A quantum dot of 22 unit cubes in three layers

Layer 1:
· · · · · ·
· · · A B ·
· C D · · ·
· · · · · ·

Layer 2:
· · E F · ·
G H I J K ·
L M N O P Q
R S T · · ·

Layer 3:
· · · U · ·
· · · · · ·
· · · · · V
· · · · · ·

Layers are stacked along z, with x to the right and y up the page. Bound the lowest eigenvalue λ of the continuum −∇² in the union of A to V, with ψ = 0 on its surface. Which shared faces matter most to the lower bound?

Bounds are rounded outwards (lower ones down, upper ones up). Gaps and losses come from the printed bounds.

Enlarging the dot lowers λ, so the enclosing 6×4×3 box gives λ ≥ π²(1/36 + 1/16 + 1/9) ≥ 1.987. The ball of the same volume 22, with a radius just under 1.7383, lies lower too (Faber–Krahn), so λ ≥ π²/1.7383² ≥ 3.266. Along a wall-to-wall chord of length ℓ, the kinetic energy is at least π²/ℓ² per unit probability. Summed over the axis-parallel chords through a point, 1/ℓ² is 1/36 + 1/16 + 1/4 = 49/144 in N; 1/36 + 1/9 + 1/4 = 7/18 in M; 1/25 + 1/9 + 1/4 = 361/900 in J; 1/25 + 1/4 + 1/4 = 27/50 in K; 1/9 + 1/4 + 1/4 = 11/18 in F; 1/25 + 1/16 + 1 = 441/400 in I; and no less in A, B, C, D, E, G, H, L, O, P, Q, R, S, T, U and V. So λ ≥ 49π²/144 ≥ 3.358.

A plane section, which costs at least its own lowest level (certified separately), can replace two of the chords. Each cube then pays for its section and for the chord normal to it.

normal | sections and their lower bounds | a cheapest cube | λ ≥
x | AFJOU 7.68; DEINT 8.03; CHMS 8.10; BKP 9.58; GLR 10.96; QV 12.33 | O: 7.68 + π²/36 | 7.95
y | CDLMNOPQV 4.48; ABGHIJK 4.69; EFU 9.58; RST 10.96 | N: 4.48 + π²/16 | 5.09
z | EFGHIJKLMNOPQRST 1.69; AB, CD 12.33; U, V 19.73 | F: 1.69 + π²/4 | 4.15

The inscribed 3×3×1 box GHILMNRST gives λ ≤ 11π²/9 ≤ 12.07. A better trial state mixes the normalized ground states of four boxes, each extended by zero: u₁ on GHILMNRST (3×3×1, level 12.07), u₂ on EFIJNO (2×3×1, level 13.44), u₃ on CDMN (2×1×2, level 14.81) and u₄ on LMNOPQ (6×1×1, level 20.02). Where they overlap, (∫uᵢuⱼ, ∫∇uᵢ·∇uⱼ) is (0.113, 0.737) for u₁u₂; (0.348, 1.63) for u₁u₃; (0.430, 4.83) for u₁u₄; (0.0684, 0.0751) for u₂u₃; (0.257, 2.88) for u₂u₄; (0.373, 4.69) for u₃u₄. These are rounded to the safe side, and ψ = 10u₁ + 3u₂ + 6u₃ − u₄ has ∫ψ² ≥ 182.3844 and ∫|∇ψ|² ≤ 1953.5036, so λ ≤ 10.72.

Hersch's method gives each shared face its own number p, and adds p∫ψ² over that face to the energy on one side and −p∫ψ² on the other, which changes nothing in total. Each cube then separates into intervals with these Robin coefficients at their ends (∞ at walls), and λ is at least the lowest cube's level. The table gives each interval's two coefficients and its ground state, with rounded constants and coordinates measured within the cube, and adds up the exact levels, each rounded down.

cube | x ends: ground state | y | z | level ≥
A | (∞, 1.2): sin(2.09x) | (∞, ∞): sin(πy) | (∞, −2.4): sinh(2.36z) | 4.37 + 9.86 − 5.56 = 8.67
B | (−1.2, ∞): sinh(0.790(1−x)) | (∞, ∞): sin(πy) | (∞, −1.2): sinh(0.790z) | −0.63 + 9.86 − 0.63 = 8.60
C | (∞, 0): sin(πx/2) | (∞, ∞): sin(πy) | (∞, −2): sinh(1.92z) | 2.46 + 9.86 − 3.67 = 8.65
D | (0, ∞): cos(πx/2) | (∞, ∞): sin(πy) | (∞, −2): sinh(1.92z) | 2.46 + 9.86 − 3.67 = 8.65
E | (∞, −1.1): sinh(0.553x) | (−1.3, ∞): sinh(0.978(1−y)) | (∞, ∞): sin(πz) | −0.31 − 0.96 + 9.86 = 8.59
F | (1.1, ∞): sin(2.06(1−x)) | (−1.5, ∞): sinh(1.29(1−y)) | (∞, 3.3): sin(2.49z) | 4.24 − 1.66 + 6.22 = 8.80
G | (∞, −1.3): sinh(0.978x) | (−1, ∞): (1−y) | (∞, ∞): sin(πz) | −0.96 + 9.86 = 8.90
H | (1.3, −0.3): sin(0.674x + 0.48) | (−1.5, ∞): sinh(1.29(1−y)) | (∞, ∞): sin(πz) | 0.45 − 1.66 + 9.86 = 8.65
I | (0.3, −0.4): cosh(0.477x + 0.74) | (−1, 1.3): sinh(0.956(1−y) + 0.94) | (∞, ∞): sin(πz) | −0.23 − 0.92 + 9.86 = 8.71
J | (0.4, 1.1): cos(1.12x − 0.34) | (0.7, 1.5): cos(1.33y − 0.48) | (2.4, ∞): sin(2.36(1−z)) | 1.25 + 1.76 + 5.58 = 8.59
K | (−1.1, ∞): sinh(0.553(1−x)) | (1.4, ∞): sin(2.15(1−y)) | (1.2, ∞): sin(2.09(1−z)) | −0.31 + 4.61 + 4.37 = 8.67
L | (∞, −1.8): sinh(1.68x) | (1, 1): cos(1.31y − 0.65) | (∞, ∞): sin(πz) | −2.82 + 1.70 + 9.86 = 8.74
M | (1.8, −0.1): sin(0.973x + 0.50) | (1.6, 1.5): cos(1.56y − 0.80) | (2, ∞): sin(2.29(1−z)) | 0.94 + 2.44 + 5.23 = 8.61
N | (0.1, 1.4): cos(1.03x − 0.097) | (2, 1): cos(1.51y − 0.92) | (2, ∞): sin(2.29(1−z)) | 1.06 + 2.27 + 5.23 = 8.56
O | (−1.4, 0.6): cosh(1.46(1−x) + 0.44) | (∞, −0.7): sin(0.921y) | (∞, ∞): sin(πz) | −2.15 + 0.84 + 9.86 = 8.55
P | (−0.6, 2.7): sin(0.529(1−x) + 0.19) | (∞, −1.4): sinh(1.14y) | (∞, ∞): sin(πz) | 0.28 − 1.31 + 9.86 = 8.83
Q | (−2.7, ∞): sinh(2.67(1−x)) | (∞, ∞): sin(πy) | (∞, 3.3): sin(2.49z) | −7.16 + 9.86 + 6.22 = 8.92
R | (∞, −1.3): sinh(0.978x) | (∞, −1): y | (∞, ∞): sin(πz) | −0.96 + 9.86 = 8.90
S | (1.3, −0.1): cos(0.868x − 0.98) | (∞, −1.6): sinh(1.43y) | (∞, ∞): sin(πz) | 0.75 − 2.04 + 9.86 = 8.57
T | (0.1, ∞): sin(1.63(1−x)) | (∞, −2): sinh(1.92y) | (∞, ∞): sin(πz) | 2.66 − 3.67 + 9.86 = 8.85
U | (∞, ∞): sin(πx) | (∞, ∞): sin(πy) | (−3.3, ∞): sinh(3.29(1−z)) | 9.86 + 9.86 − 10.83 = 8.89
V | (∞, ∞): sin(πx) | (∞, ∞): sin(πy) | (−3.3, ∞): sinh(3.29(1−z)) | 9.86 + 9.86 − 10.83 = 8.89

Hence λ ≥ 8.55, set by O, which beats the planes' 7.95. Subdividing tightens this. Each row below uses the optimal p on its grid for the lower bound, and Rayleigh–Ritz with piecewise triquadratic functions for the upper one. Graded parts grow as 1:3:5 from both ends.

parts per side | numbers p | functions | lower | upper | gap/upper | time
1 | 30 | 61 | 8.64 | 9.83 | 12% | 10 ms
2 equal | 384 | 891 | 8.89 | 9.66 | 8.0% | 70 ms
4 equal | 3648 | 9079 | 9.20 | 9.57 | 3.9% | 1.1 s
4 graded | 3648 | 9079 | 9.30 | 9.55 | 2.6% | 1.0 s
6 graded | 12960 | 33011 | 9.40 | 9.54 | 1.5% | 11 s

The undivided cubes give 8.643 with optimal p. Here one face at a time is held at p = 0, a plain Neumann cut, and the others are re-optimized.

face | size of its best p | λ ≥ | loss
C–M | 1.96 | 7.730 | 0.913
D–N | 2.05 | 7.730 | 0.913
A–J | 2.39 | 7.814 | 0.829
N–T | 2.04 | 8.185 | 0.458
M–S | 1.60 | 8.271 | 0.372
H–M | 1.51 | 8.278 | 0.365
I–N | 1.05 | 8.349 | 0.294
L–M | 1.84 | 8.360 | 0.283
N–O | 1.38 | 8.384 | 0.259
F–J | 1.55 | 8.419 | 0.224
J–K | 1.17 | 8.522 | 0.121
F–U | 3.34 | 8.523 | 0.120
J–O | 0.69 | 8.550 | 0.093
K–P | 1.49 | 8.582 | 0.061

No other face costs more than the last row. The largest p, 3.34 at F–U (tied with one other), isn't the most needed: its two cubes hold 0.6% of the best trial state, and those of C–M hold 33%.